Sharing out the kinetic energy in H₅⁴⁺ as a piece of the triangular lattice

Nuclei 1–5, each of charge 1, are fixed in the xy plane at (0,0), (2,0), (3,1), (5,1) and (7,1), with x in units of 0.75 and y in units of 0.75√3. An electron in ℝ³, at distances r₁, …, r₅ from them, has H = −½Δ − 1/r₁ − … − 1/r₅ in atomic units. How well do fragments of fewer than 5 nuclei bound its ground energy E from below?

Bounds are rounded outwards (lower ones down, upper ones up). Gaps, and the percentages of them closed, come from the printed bounds.

The point group is Cs, and no two sites are equivalent. The distances are
site | to 1 | to 2 | to 3 | to 4 | to 5
1 | 0 | 1.5 | 2.60 | 3.97 | 5.41
2 | 1.5 | 0 | 1.5 | 2.60 | 3.97
3 | 2.60 | 1.5 | 0 | 1.5 | 3
4 | 3.97 | 2.60 | 1.5 | 0 | 1.5
5 | 5.41 | 3.97 | 3 | 1.5 | 0

If H is an average of Hamiltonians with charges on fewer sites, E is at least the average of their ground energies, since H's ground state is a trial state for each of these fragments. Single atoms do best with charge 5 each and the weights 1/5, 1/5, 1/5, 1/5 and 1/5, which gives E ≥ −12.5. For more sites, a search with linear programs picks weights, and charges in steps of 0.5. Beyond pairs it skips some sets of sites, favouring the most spread out. Pairs are certified in spheroidal coordinates, larger fragments by Birman–Schwinger.

With nearest-neighbour pairs:
−½Δ − 3/r₁ − 2/r₂ (sites 1.5 apart) ≥ −5.871, weight 1/3
−½Δ − 2/r₂ − 3/r₃ (sites 1.5 apart) ≥ −5.871, weight 1/6
−½Δ − 3/r₃ − 2/r₄ (sites 1.5 apart) ≥ −5.871, weight 1/6
−½Δ − 2/r₄ − 3/r₅ (sites 1.5 apart) ≥ −5.871, weight 1/3
The charges add up: (1/3)(3) = 1 on {1}; (1/3)(2) + (1/6)(2) = 1 on {2}; (1/6)(3) + (1/6)(3) = 1 on {3}; (1/6)(2) + (1/3)(2) = 1 on {4}; (1/3)(3) = 1 on {5}. So E ≥ −(1/3)(5.871) − (1/6)(5.871) − (1/6)(5.871) − (1/3)(5.871) ≥ −5.871.

With all pairs:
−½Δ − 2.5/r₁ − 2.5/r₃ (sites 2.60 apart) ≥ −4.139, weight 1/5
−½Δ − 2.5/r₁ − 2.5/r₄ (sites 3.97 apart) ≥ −3.759, weight 1/5
−½Δ − 2.5/r₂ − 2.5/r₄ (sites 2.60 apart) ≥ −4.139, weight 1/5
−½Δ − 2.5/r₂ − 2.5/r₅ (sites 3.97 apart) ≥ −3.759, weight 1/5
−½Δ − 2.5/r₃ − 2.5/r₅ (sites 3 apart) ≥ −3.983, weight 1/5
The charges add up: (1/5)(2.5) + (1/5)(2.5) = 1 on {1}; (1/5)(2.5) + (1/5)(2.5) = 1 on {2}; (1/5)(2.5) + (1/5)(2.5) = 1 on {3}; (1/5)(2.5) + (1/5)(2.5) = 1 on {4}; (1/5)(2.5) + (1/5)(2.5) = 1 on {5}. So E ≥ −(1/5)(4.139) − (1/5)(3.759) − (1/5)(4.139) − (1/5)(3.759) − (1/5)(3.983) ≥ −3.956.

With triples:
−½Δ − 1.5/r₁ − 1.5/r₂ − 2/r₄ (sites 1.5, 3.97, 2.60 apart) ≥ −3.056, weight 25/96
−½Δ − 1.5/r₁ − 1/r₃ − 1.5/r₄ (sites 2.60, 3.97, 1.5 apart) ≥ −2.287, weight 3/64
−½Δ − 2/r₁ − 1.5/r₃ − 2/r₄ ≥ −3.679, weight 31/192
−½Δ − 1.5/r₁ − 1.5/r₃ − 1.5/r₅ (sites 2.60, 5.41, 3 apart) ≥ −2.250, weight 13/192
−½Δ − 2/r₁ − 1.5/r₄ − 1.5/r₅ (sites 3.97, 5.41, 1.5 apart) ≥ −2.800, weight 11/192
−½Δ − 1.5/r₂ − 1.5/r₃ − 2/r₅ (sites 1.5, 3.97, 3 apart) ≥ −2.973, weight 13/32
The charges add up: (25/96)(1.5) + (3/64)(1.5) + (31/192)(2) + (13/192)(1.5) + (11/192)(2) = 1 on {1}; (25/96)(1.5) + (13/32)(1.5) = 1 on {2}; (3/64)(1) + (31/192)(1.5) + (13/192)(1.5) + (13/32)(1.5) = 1 on {3}; (25/96)(2) + (3/64)(1.5) + (31/192)(2) + (11/192)(1.5) = 1 on {4}; (13/192)(1.5) + (11/192)(1.5) + (13/32)(2) = 1 on {5}. So E ≥ −(25/96)(3.056) − (3/64)(2.287) − (31/192)(3.679) − (13/192)(2.250) − (11/192)(2.800) − (13/32)(2.973) ≥ −3.018.

With quadruples:
−½Δ − 1.5/r₁ − 1/r₂ − 1.5/r₃ − 1.5/r₅ (sites 1.5, 2.60, 5.41, 1.5, 3.97, 3 apart) ≥ −3.066, weight 31/166
−½Δ − 1.5/r₁ − 1.5/r₂ − 2/r₄ (sites 1.5, 3.97, 2.60 apart) ≥ −3.056, weight 6/83
−½Δ − 1.5/r₁ − 1.5/r₂ − 1.5/r₄ − 1.5/r₅ (sites 1.5, 3.97, 5.41, 2.60, 3.97, 1.5 apart) ≥ −3.228, weight 15/166
−½Δ − 1.5/r₁ − 1/r₃ − 1/r₄ − 0.5/r₅ (sites 2.60, 3.97, 5.41, 1.5, 3, 1.5 apart) ≥ −1.996, weight 11/83
−½Δ − 2/r₁ − 1.5/r₃ − 1.5/r₄ − 1/r₅ ≥ −3.470, weight 23/166
−½Δ − 1.5/r₂ − 1/r₃ − 1/r₄ − 1/r₅ (sites 1.5, 2.60, 3.97, 1.5, 3, 1.5 apart) ≥ −2.654, weight 63/166
The charges add up: (31/166)(1.5) + (6/83)(1.5) + (15/166)(1.5) + (11/83)(1.5) + (23/166)(2) = 1 on {1}; (31/166)(1) + (6/83)(1.5) + (15/166)(1.5) + (63/166)(1.5) = 1 on {2}; (31/166)(1.5) + (11/83)(1) + (23/166)(1.5) + (63/166)(1) = 1 on {3}; (6/83)(2) + (15/166)(1.5) + (11/83)(1) + (23/166)(1.5) + (63/166)(1) = 1 on {4}; (31/166)(1.5) + (15/166)(1.5) + (11/83)(0.5) + (23/166)(1) + (63/166)(1) = 1 on {5}. So E ≥ −(31/166)(3.066) − (6/83)(3.056) − (15/166)(3.228) − (11/83)(1.996) − (23/166)(3.470) − (63/166)(2.654) ≥ −2.838.

All 5 nuclei together, with 10 Sturmian shells each, give −2.641 ≤ E ≤ −2.629 in 1.9 s. Gaps are measured from −2.629.
fragments | site sets tried | lower | gap/(−E) | previous gap closed | added time
atoms | 5 | −12.5 | 375% | – | –
nearest-neighbour pairs | 4 | −5.871 | 123% | 67% | 0.2 s
all pairs | 10 | −3.956 | 50% | 59% | 0.2 s
triples | 6 | −3.018 | 15% | 71% | 27 s
quadruples | 4 | −2.838 | 7.9% | 46% | 26 s

By weight, the chosen pairs are 3.23 apart, against 2.76 over all 10 pairs. Searching again without one pair takes −3.956 to −4.108 for {3,5}, −4.077 for {1,3}, −4.077 for {2,4}, −3.998 for {1,4} and −3.998 for {2,5}. The pair bound lets each fragment choose its own state, with these uncertified moments:
state | ⟨−½Δ⟩ | ⟨1/r⟩ at 1 | ⟨1/r⟩ at 2 | ⟨1/r⟩ at 3 | ⟨1/r⟩ at 4 | ⟨1/r⟩ at 5
{1,3}, charges 2.5, 2.5 | 2.92 | 1.41 | – | 1.41 | – | –
{1,4}, charges 2.5, 2.5 | 3.10 | 1.37 | – | – | 1.37 | –
{2,4}, charges 2.5, 2.5 | 2.92 | – | 1.41 | – | 1.41 | –
{2,5}, charges 2.5, 2.5 | 3.10 | – | 1.37 | – | – | 1.37
{3,5}, charges 2.5, 2.5 | 3.01 | – | – | 1.40 | – | 1.40
all 5 | 0.78 | 0.447 | 0.812 | 1.02 | 0.756 | 0.387
On average they pay 3.01 of kinetic energy for 6.97 of attraction, where the real state pays 0.78 for 3.4.

The nuclei repel by at least 4.458, so the −3.956 from all pairs, unlike the atoms' bound, puts this geometry above −0.5, the energy of hydrogen and 4 distant bare nuclei.